Carrying a lower bound's operators from one geometry to the next: 5 electrons in 4 orbitals of O=CHO···Cl···SiH₃ with Cl 1.72 Å from O2 and 4.31 Å from Si

The reacting complex O=CHO···Cl···SiH₃, with Cl 1.72 Å from O2 and 4.31 Å from Si, in a straight line. We keep 5 electrons in 4 atom-centred combinations of ROHF/6-31G orbitals of the doublet, and freeze the other 52. They are 1 = p(Cl→O2), 2 = sp(O2→Cl), 3 = pz(Cl), 4 = sp(Si).

Let a_p and b_p remove an up and a down electron from orbital p, and E_pq = a_p†a_q + b_p†b_q. Then H = Σ h_pq E_pq + ½ Σ (pq|rs) (E_pq E_rs − δ_qr E_ps) is defined by these rounded integrals, with h_pq = h_qp and (pq|rs) = (qp|rs) = (rs|pq). Any others are set to zero. That can drop small repulsion integrals, apart from their mean field, which we add to h. With that and the rounding, this H is only a model of the active space. Energies are in millihartree.
h11 = −2087, h22 = −2033, h33 = −1958, h44 = −851, h12 = −318, h14 = −1, h24 = −4
(11|11) = 588, (11|22) = 396, (11|33) = 495, (11|44) = 140, (22|22) = 906, (22|33) = 307, (22|44) = 100, (33|33) = 540, (33|44) = 140, (44|44) = 395
(12|12) = 12, (13|13) = 36
(11|12) = 21, (11|14) = 7, (22|14) = 5, (22|24) = −4, (33|12) = 7, (33|14) = 5, (44|12) = −3

E₀ is the lowest energy of this finite-basis H for 5 electrons with total spin 1/2. ⟨H⟩ is linear in the moments γ_pq = ⟨E_pq⟩ and Γ(pq|rs) = ⟨E_pq E_rs⟩ − δ_qr γ_ps, the spin-free one- and two-electron reduced density matrices (RDMs). As H is real, we can take the state to be real, with γ_pq = γ_qp and Γ(pq|rs) = Γ(rs|pq) = Γ(qp|sr). Minimizing ⟨H⟩ over all values of the moments that meet a chosen set of necessary conditions is a semidefinite program, and gives a lower bound (the variational 2-RDM method, or bootstrap).

Our operators are the excitations E_pq, the triplet excitations M_pq = √6 b_p†a_q, the singlet pairs S_pq = b_q a_p + b_p a_q, the triplet pairs T_pq = √6 a_q a_p, the hole pairs S† and T†, and c_p = √2 a_p and c†. The square roots only clear fractions. Averaging a state over all directions of its spin leaves γ and Γ unchanged, so we always do so, for trial states too. Then γ and Γ determine the averages of our operators' products. Normal ordering gives
⟨E_pq†E_rs⟩ = δ_pr γ_qs + Γ(qp|rs)
⟨M_pq†M_rs⟩ = 3δ_pr γ_qs − Γ(qp|rs) − 2Γ(qs|rp)
⟨S_pq†S_rs⟩ = Γ(pr|qs) + Γ(ps|qr)
For holes, add 2δ_pq w_rs + 2δ_rs w_pq − δ_ps w_rq − δ_rq w_ps to each Γ(pq|rs), where w = δ − γ.

The N-representability conditions that we impose are:
- Sum rules, two for the number of electrons and one for the total spin: Σ γ_pp = 5, Σ_r Γ(pq|rr) = 4γ_pq and Σ Γ(pq|qp) = −4.
- Box bounds: 0 ≤ γ_pp ≤ 2, 0 ≤ Γ(pp|qq) ≤ 4, and any other γ is within ±1 and Γ within ±2.
- ⟨A†A⟩ ≥ 0 for each single operator A above.
- The square O†O has ⟨O†O⟩ ≥ 0 for every real combination O of the operators in a chosen basis, so that their moment matrix ⟨A†B⟩ is positive semidefinite. It has a block for each type of operator, and the constant 1 counts as type E. Complete blocks give the P (S, T), Q (S†, T†) and G (E, M) conditions.

This H is small enough to diagonalize, so we do that first. To make a trial state, we take the main kets of the exact lowest state, and optimize and round their amplitudes. This trial state, which we don't normalize, gives an upper bound. In its kets, pq creates the singlet pair a_p†b_q† + a_q†b_p†, pp creates a_p†b_p†, and a lone p creates a_p†.
ψ = 50|12 33 4⟩ + 48|22 33 4⟩ + 29|11 33 4⟩ − 4|22 33 1⟩ + 3|11 33 2⟩ − 2|11 22 4⟩
Its energy is U ≈ −6312.991, and its correlation energy, counted from the determinant of its most occupied natural orbitals, is 24. The orbitals hold 0.82, 1.18, 2.00 and 1.00 electrons. By the gap we mean U minus the lower bound, and by a gain or loss a rise or fall of the lower bound. We also solve with complete blocks beforehand, and use that bound and E₀ to judge our progress and decide when to stop.

We start with an empty basis. The bound is then −6800.

At each step we look for single operators or small groups that would rule out the current minimizer, and shortlist them, mainly by cheap estimates that use ψ. We try each candidate by solving again, and keep the one that raises the bound most per operator. Those that we show or work through are picked afterwards: the winner, and a sample that favours large gains and violations. Choices are made before rounding, and ties or very near ties are broken arbitrarily. Gains, losses and computed bounds follow from the rounded gaps, so a very small gain or loss shows as zero. Moments, matrix entries, weights and other diagnostics are each rounded from unrounded values, so they can disagree in the last digits, or show as zero when small. Numbers are computed in floating point unless they are called proved. Proved bounds are rounded outwards, and the windows between them come from the printed numbers, as do percentages. By the minimizer we mean the optimal moments, taken near their analytic centre if they aren't unique.

The dual solution is a certificate: it writes ⟨H⟩ as the bound plus nonnegative terms, such as weighted squares. A term's slack is its value in ψ, so the slacks add up to the gap and show where the bound, or ψ, falls short. In a tight certificate, an operator's square can therefore have a large weight only if the operator nearly annihilates ψ. A certificate's split into squares isn't unique, so squares that we quote in different places can come from different splits.

Step 1. The gap is 487. We try 22 candidates, and show 12.
(a) The minimizer has Γ(12|22) = 2 (0.59 in ψ; coefficient 0 in ⟨H⟩), Γ(12|21) = −0.5 (0.61 in ψ; coefficient 12 in ⟨H⟩, counting every term with this moment), γ11 = 1.5, γ12 = 1, γ22 = 1 and Γ(22|22) = 0. For O = E21 − E22,
⟨O†O⟩ = [γ11 + Γ(12|21)] + [γ22 + Γ(22|22)] − 2[γ12 + Γ(12|22)] = 1.00 + 1.00 − 6.00 = −4.00, against 0.12 in ψ.
Adding E21 and E22 would constrain Γ(12|22) and γ12, whose box-bound terms have slack 46 + 29 = 75. They gain 84.
(b) The minimizer has Γ(11|12) = −2 (0.36 in ψ; coefficient 42 in ⟨H⟩), Γ(11|11) = 1 and Γ(11|22) = 1. For O = S11† + S12†,
⟨O†O⟩ = [4 − 4γ11 + 2Γ(11|11)] + [2 − γ11 − γ22 + Γ(11|22) + Γ(12|21)] + 2[2Γ(11|12) − 2γ12] = 0.00 + 0.00 − 12.00 = −12.00, against less than 0.1 in ψ.
Adding S11† and S12† would constrain γ12 and Γ(11|12), whose box-bound terms have slack 29 + 23 = 52. They gain 84.
(c) The minimizer has Γ(13|13) = −2 (−0.02 in ψ; coefficient 36 in ⟨H⟩), γ33 = 1.5 and Γ(33|33) = 1. For O = S11† + S33†,
⟨O†O⟩ = [4 − 4γ11 + 2Γ(11|11)] + [4 − 4γ33 + 2Γ(33|33)] + 4Γ(13|13) = 0.00 + 0.00 − 8.00 = −8.00, against 1.0 in ψ.
Adding S11† and S33† would constrain Γ(13|13), whose box-bound term has slack 71. They gain 72.
Gains from other candidates: E12, E21 and E22 → 107; E13 and E31 → 54; E21 and E44 → 48; M11 and M12 → 70; M14, M41 and M44 → 28; M41 and M44 → 23; S11 and S33 → 36; S12 and S22 → 81; S11† and S22† → 24.
We keep E21 and E22. The operator E22 − 1.2 E21 takes an electron from the antibonding combination of sp(O2→Cl) and p(Cl→O2), φ2 − 1.2φ1 (where φ_p is orbital p), which holds only 0.04 electrons. So its square averages to only 0.13 in ψ, against 1.8 for E22 alone. The new certificate has E22 in the square of E21 − E22, with weight 21.

In tables, O combines the new operators, and perhaps some already in the basis, so that its square has a negative average at the minimizer.

Steps 2 to 14, showing only what we keep:
step | gap | add | O | ⟨O†O⟩ | in ψ | gain
2 | 403 | E44 | E21 − E44 | −2.0 | 0.54 | 48
3 | 355 | E11 | E44 − 0.7 E11 | −0.57 | 0.36 | 47
4 | 308 | E12 | E12 − 0.8 E11 + 0.8 E21 | −5.3 | 1.4 | 91
5 | 217.4 | E14 | E14 + 0.8 E11 − 0.7 E44 | −6.8 | 0.72 | 37.4
6 | 180.0 | S11†, S33† | S33† + 0.9 S11† | −6.5 | 0.83 | 71.2
7 | 108.8 | 1 | E21 + 0.9 E12 − 1.5 | −0.60 | 0.36 | 31.7
8 | 77.1 | E41 | E41 + E44 | −2.2 | 1.3 | 30.7
9 | 46.4 | E24 | E24 − 0.7 E22 | −2.4 | 1.2 | 15.1
10 | 31.3 | M11, M21 | M21 + 0.5 M11 | −0.18 | 0.012 | 10.8
11 | 20.49 | M12 | M11 − 0.8 M12 + 0.8 M21 | −0.60 | 0.10 | 11.34
12 | 9.15 | E42 | E42 − 0.8 E41 − 0.7 E44 | −1.7 | 0.49 | 7.44
13 | 1.710 | M22 | M21 − 0.6 M22 | −0.030 | 0.0052 | 0.695
14 | 1.015 | S22† | S33† − 0.9 S22† + 0.6 S11† | −0.087 | 0.0002 | 0.249

With 17 operators added, the gap is 0.766. We stop here, and accept this gap against the 0.112 that complete blocks would leave. We try removing each operator in turn, but drop none.

The sum-of-squares certificate for the conditions that we chose, rounded to rational numbers and verified in exact arithmetic, proves E₀ ≥ −6313.757. These are some of its main squares:
weight | operator | slack
144 | E44 − 0.57 E11 − 0.56 E22 + 0.2 + … | 0.20
117 | S22† − 0.6 S11† | 0.002
54 | M12 − M21 − 0.83 M11 + 0.71 M22 | 0.07
46 | E22 − 0.74 E21 − 0.57 E11 + 0.47 E12 + … | 0.04
The sum E11 + E22 counts the electrons in p(Cl→O2) and sp(O2→Cl) together, and that number fluctuates much less than its parts: its variance is 0.0050 in ψ, against 0.35 for E11 alone.
To see why S22† and S11† go together, note that S22†|11 33 4⟩ = S11†|22 33 4⟩. These kets have amplitudes 29 and 48 in ψ, so they cancel in S22† − 0.6 S11†. Its square averages to less than 0.0001 in ψ, against 0.41 for S22† alone.
The operator M12 + 1.2 M22 puts an electron into the bonding combination of p(Cl→O2) and sp(O2→Cl), φ1 + 1.2φ2, which already holds 1.96 electrons. So its square averages to only 0.11 in ψ, against 1.7 for M12 alone.

With the trial state, we have proved −6313.757 ≤ E₀ ≤ −6312.991, a window of 0.766, or 3.2% of ψ's correlation energy. Our earlier diagonalization gave E₀ ≈ −6313.079, so the lower bound is off by 0.678 and the upper by 0.088.

The next geometry: 5 electrons in 4 orbitals of O=CHO···Cl···SiH₃ with Cl 2.09 Å from O2 and 2.54 Å from Si. The orbitals are now 1 = p(Cl→Si), 2 = p(O2), 3 = pz(Cl), 4 = p(Si→Cl). We number each geometry's orbitals to match the last as well as we can, by their names, integrals and mean-field density, and carry each operator over by those numbers. H now has these integrals:
h11 = −2060, h22 = −1605, h33 = −1996, h44 = −1161, h12 = 123, h14 = −175, h24 = −6
(11|11) = 552, (11|22) = 261, (11|33) = 473, (11|44) = 269, (22|22) = 779, (22|33) = 249, (22|44) = 130, (33|33) = 517, (33|44) = 231, (44|44) = 411
(12|12) = 3, (13|13) = 32, (14|14) = 8, (23|23) = 4, (34|34) = 2
(11|12) = −6, (11|14) = 9, (11|24) = 3, (22|12) = 13, (22|24) = −10, (33|12) = −3, (33|14) = 5, (33|24) = 3, (44|12) = −2, (44|14) = 13, (44|24) = 2
(13|23) = −2

As before, we first diagonalize H, solve with complete blocks, and make a trial state:
ψ = 100|11 33 2⟩ + 65|14 33 2⟩ + 31|22 33 1⟩ + 29|33 44 2⟩ + 25|22 33 4⟩ − 17|12 33 4⟩ + 16|11 33 4⟩ − 5|33 44 1⟩ − |11 44 2⟩
Its energy is U ≈ −6071.710, and its correlation energy, counted from the determinant of its most occupied natural orbitals, is 13.6. The orbitals hold 1.37, 1.05, 2.00 and 0.58 electrons.

With the same 17 operators, the bound is −6112.1 and the gap is 40.4. This is what removing some of them would lose, for the last H and for this one:
operator | loss before | loss now
1 | 2.41 | 39.5
E11 | 9.10 | 17.4
E21 | 1.185 | 86.1
E44 | 41.8 | 47.9
M22 | 0.900 | 0.0
S11† | 71.5 | 68.4
S22† | 0.249 | 12.4

Steps 1 and 2, showing only what we keep:
step | gap | add | O | ⟨O†O⟩ | in ψ | gain
1 | 40.4 | S12† | S33† − 0.9 S12† | −6.8 | 0.36 | 11.6
2 | 28.78 | M33 | M33 + 0.9 M12 | −5.2 | 0.74 | 6.11

If a square averages to −v at the minimizer, forcing it up to zero should raise the bound by about kv²/2, where k is its stiffness. A new operator often gains more than that, since it allows other squares too. One extra solve gives the stiffness of every square: 1/k = gᵀ(∇²Φ)⁻¹g, where g is the gradient of that average with respect to the independent moments, and Φ = −μ Σ log det is the interior-point solver's barrier, summed over the blocks and scalar inequalities, at the central path's point with μ = gap/200. These estimates can be a poor guide, so we leave them out at steps where box bounds account for much of the gap, and out of a step's table, or its set of worked examples, if that has an estimate far above the gap.

Step 3. The gap is 22.67. We try 22 candidates, and show 9.
(a) The minimizer has Γ(34|34) = −2 (−0.01 in ψ; coefficient 2 in ⟨H⟩), γ33 = 1.91, γ44 = 0.65, Γ(33|33) = 1.82 and Γ(44|44) = 0.00. For O = S33† + 0.8 S44†,
⟨O†O⟩ = [4 − 4γ33 + 2Γ(33|33)] + 0.64[4 − 4γ44 + 2Γ(44|44)] + 3.2Γ(34|34) = 0.00 + 0.90 − 6.40 = −5.50, against 1.1 in ψ.
Adding S44† would give the enlarged matrix the lowest eigenvalue −3.4, whose eigenvector's square has stiffness 9.1, which suggests a gain of 53, except that a gain can't exceed the gap. It gains 4.03.
(b) The minimizer has Γ(34|43) = −0.65. For O = E34 + 0.7 E43,
⟨O†O⟩ = [γ44 + Γ(34|43)] + 0.49[γ33 + Γ(34|43)] + 1.4Γ(34|34) = 0.00 + 0.62 − 2.80 = −2.18, against 0.68 in ψ.
Adding E34 and E43 would give eigenvalue −1.5 and stiffness 39, so we expect 44, except that a gain can't exceed the gap. They gain 3.98, though neither helps alone.
(c) The minimizer has Γ(13|34) = 0 (−0.83 in ψ; coefficient 0 in ⟨H⟩), Γ(11|44) = 0.70, Γ(14|33) = 1.59 and Γ(14|41) = 0.54. For O = M14 + 0.9 M33,
⟨O†O⟩ = [3γ44 − 2Γ(11|44) − Γ(14|41)] + 0.81[3γ33 − 3Γ(33|33)] − 1.8[2Γ(13|34) + Γ(14|33)] = 0.01 + 0.22 − 2.86 = −2.63, against 0.33 in ψ.
Adding M14 would give eigenvalue −1.5 and stiffness 0.015, so we expect 0.02. It gains 4.88.
Gains from other candidates: E31 and E34 → 0.00; M24 → 0.00; M34 and M43 → 3.45; M41 → 1.11; S33 and S44 → 3.74; T13† and T34† → 0.00.
We keep M14, which moves an electron from p(Si→Cl) to p(Cl→Si) and flips its spin. Note that M14|33 44 2⟩ = M11|14 33 2⟩. These kets have amplitudes 29 and 65 in ψ, so they cancel in M14 − 0.45 M11. Its square averages to 0.070 in ψ, against 0.33 for M14 alone. The new certificate has M14 in the square of M14 − 0.28 M11 − 0.09 M22 − 0.09 M21 + …, with weight 34, and its cross terms with M14 supply −57 of the coefficient −350 of γ14 in ⟨H⟩.

Step 4. The gap is 17.79. We try 22 candidates, and show 7.
add | O | ⟨O†O⟩ | in ψ | gain
E34, E43 | E34 + 0.7 E43 | −2.2 | 0.68 | 3.98
M34, M43 | M34 − 0.7 M43 | −6.3 | 2.1 | 3.42
M41 | M11 + 0.7 M41 − 0.6 M21 | −1.1 | 0.17 | 9.94
M42 | M12 + 0.5 M42 − 0.4 M22 | −0.46 | 0.079 | 4.88
S33, S44 | S44 + 0.7 S33 | −3.8 | 2.1 | 3.62
S44† | S33† + 0.8 S44† | −5.5 | 1.1 | 3.99
T13†, T34† | T13† − 0.5 T34† | −0.10 | 0 | 0.96
We keep M41, which moves an electron from p(Cl→Si) to p(Si→Cl) and flips its spin. The operator M41 + 1.6 M11 puts an electron into the bonding combination of p(Si→Cl) and p(Cl→Si), φ4 + 1.6φ1, which already holds 1.89 electrons. So its square averages to only 0.69 in ψ, against 2.7 for M41 alone. The new certificate has M41 in the square of M11 − 0.8 M14 + 0.48 M41 − 0.11 M33 + …, with weight 30, and its cross terms with M41 supply 3.2 of the coefficient 10 of Γ(14|33) in ⟨H⟩.

Steps 5 to 8, showing only what we keep:
step | gap | add | O | ⟨O†O⟩ | in ψ | gain
5 | 7.85 | S44† | S33† + 0.8 S44† | −5.3 | 1.1 | 4.15
6 | 3.70 | M44 | M14 + 0.4 M44 − 0.3 M21 − 0.1 M22 | −0.067 | 0.024 | 1.49
7 | 2.213 | M24 | M14 − 0.6 M24 + 0.4 M44 + 0.2 M21 | −0.038 | 0.020 | 0.276
8 | 1.937 | S24† | S33† + 0.7 S24† + 0.6 S12† + 0.3 S11† | −0.021 | 0.014 | 0.116

With 8 operators added, the gap is 1.821. We stop here, and accept this gap against the 0.599 that complete blocks would leave. We try removing each operator in turn, and drop M12, which adds little. The gap is then 1.826.

The sum-of-squares certificate for the conditions that we chose, rounded to rational numbers and verified in exact arithmetic, proves E₀ ≥ −6073.536. These are some of its main squares:
weight | operator | slack
214 | E22 − 0.44 E44 + 0.41 E21 − 0.31 E11 + … | 0.44
77 | E14 − 0.77 E11 + 0.76 E44 − 0.3 E41 + … | 0.32
52 | M14 − 0.37 M11 + 0.31 M44 − 0.2 M41 + … | 0.47
32 | E24 − 0.36 E11 − 0.3 E21 + 0.56 + … | 0.33
The sum E11 + E44 counts the electrons in p(Cl→Si) and p(Si→Cl) together, and that number fluctuates much less than its parts: its variance is 0.075 in ψ, against 0.32 for E44 alone.

With the trial state, we have proved −6073.536 ≤ E₀ ≤ −6071.709, a window of 1.827, or 13% of ψ's correlation energy. Our earlier diagonalization gave E₀ ≈ −6071.752, so the lower bound is off by 1.784 and the upper by 0.043.

The next geometry: 5 electrons in 4 orbitals of O=CHO···Cl···SiH₃ with Cl 2.37 Å from O2 and 2.36 Å from Si. The orbitals are now 1 = sp(Cl→Si), 2 = p(O2), 3 = pz(Cl), 4 = sp(Si→Cl). H now has these integrals:
h11 = −2132, h22 = −1477, h33 = −1987, h44 = −1238, h12 = 73, h14 = −239, h24 = 2
(11|11) = 585, (11|22) = 218, (11|33) = 478, (11|44) = 296, (22|22) = 788, (22|33) = 219, (22|44) = 124, (33|33) = 515, (33|44) = 244, (44|44) = 419
(13|13) = 37, (14|14) = 12, (23|23) = 2, (34|34) = 3
(11|12) = −3, (11|14) = 20, (22|12) = 10, (22|14) = −3, (22|24) = −8, (33|12) = −2, (33|14) = 9, (44|14) = 20, (44|24) = 3
(13|23) = −3, (13|34) = 3

As before, we first diagonalize H, solve with complete blocks, and make a trial state:
ψ = 200|11 33 2⟩ + 139|14 33 2⟩ + 66|33 44 2⟩ + 29|22 33 1⟩ + 20|22 33 4⟩ + 16|11 33 4⟩ − 8|12 33 4⟩ − 7|33 44 1⟩ − 3|11 44 2⟩
Its energy is U ≈ −6209.021, and its correlation energy, counted from the determinant of its most occupied natural orbitals, is 7.7. The orbitals hold 1.41, 1.01, 2.00 and 0.58 electrons.

With the same 24 operators, the bound is −6221.62 and the gap is 12.60. This is what removing some of them would lose, for the last H and for this one:
operator | loss before | loss now
E11 | 1.94 | 1.17
E12 | 4.44 | 1.18
E42 | 0.301 | 0.11
M11 | 3.41 | 0.58
M33 | 6.72 | 17.9
S12† | 8.13 | 12.13
S22† | 16.43 | 5.53

Step 1. The gap is 12.60. We try 19 candidates, and show 6.
Terms with most slack, taking at most one from each block: 6.0(2 + Γ(13|43)) has 12.1.
(a) The minimizer has Γ(13|43) = −2 (0.01 in ψ; coefficient 6 in ⟨H⟩), γ11 = 1.41, γ33 = 2.00, γ44 = 0.58, Γ(11|44) = 0.48, Γ(14|41) = 0.47 and Γ(33|33) = 2.00. For O = S33† + 0.9 S14†,
⟨O†O⟩ = [4 − 4γ33 + 2Γ(33|33)] + 0.81[2 − γ11 − γ44 + Γ(11|44) + Γ(14|41)] + 3.6Γ(13|43) = 0.00 + 0.78 − 7.20 = −6.42, against 0.81 in ψ.
Adding S14† would constrain Γ(13|43), whose box-bound term has slack 12.1. It gains 12.23.
(b) The minimizer has Γ(13|43) = −2 (0.01 in ψ; coefficient 6 in ⟨H⟩). For A = M34 and B = M13,
⟨A†A⟩ = 3γ44 − 2Γ(33|44) − Γ(34|43) = 0.00
⟨A†B⟩ = −3Γ(13|43) = 6, ⟨B†B⟩ = 3γ33 − 2Γ(11|33) − Γ(13|31) = 1.78
So O = A − 0.9B has ⟨O†O⟩ = −9.4, against 1.5 in ψ.
Adding M13 and M34 would constrain Γ(13|43), whose box-bound term has slack 12.1. They gain 11.88, though neither helps alone.
Gains from other candidates: E13 and E34 → 11.86; M31 and M43 → 11.76; S11, S14 and S33 → 11.36; S14 and S33 → 6.12.
We keep S14†, which puts a singlet pair into sp(Cl→Si) and sp(Si→Cl). The operator S14† + 0.6 S44† puts an electron into the bonding combination of sp(Cl→Si) and sp(Si→Cl), φ1 + 0.6φ4, which already holds 1.97 electrons. So its square averages to only 0.037 in ψ, against 1.0 for S14† alone. The new certificate has S14† in the square of S14† + 0.97 S44† − 0.8 S11† + 0.03 S33† + …, with weight 43, and its cross terms with S14† supply all of the coefficient 6 of Γ(13|43) in ⟨H⟩.

With 1 operator added, the gap is 0.374. We stop here, and accept this gap against the 0.104 that complete blocks would leave. We try removing each operator in turn, but drop none.

The sum-of-squares certificate for the conditions that we chose, rounded to rational numbers and verified in exact arithmetic, proves E₀ ≥ −6209.396. These are some of its main squares:
weight | operator | slack
144 | E22 − 0.46 E44 − 0.46 E11 + 0.3 E21 + … | 0.127
101 | M14 − 0.5 M11 + 0.34 M44 − 0.27 M41 + … | 0.059
66 | E11 − 0.66 E14 + 0.23 E41 − 1.05 + … | 0.066
43 | S14† + 0.97 S44† − 0.8 S11† − 0.27 S24† + … | 0.003

With the trial state, we have proved −6209.396 ≤ E₀ ≤ −6209.020, a window of 0.376, or 4.9% of ψ's correlation energy. Our earlier diagonalization gave E₀ ≈ −6209.027, so the lower bound is off by 0.369 and the upper by 0.007.

Here is a summary, with the gap that each H has if we give it the final basis, or complete blocks:
Cl–O2 minus Cl–Si in Å | gap at first | added | dropped | kept | gap then | with the final basis | with complete blocks
−2.59 | 487 | 17 | 0 | 17 | 0.766 | 0.406 | 0.112
−0.45 | 40.4 | 8 | 1 | 24 | 1.826 | 1.716 | 0.599
0.01 | 12.60 | 1 | 0 | 25 | 0.374 | 0.374 | 0.104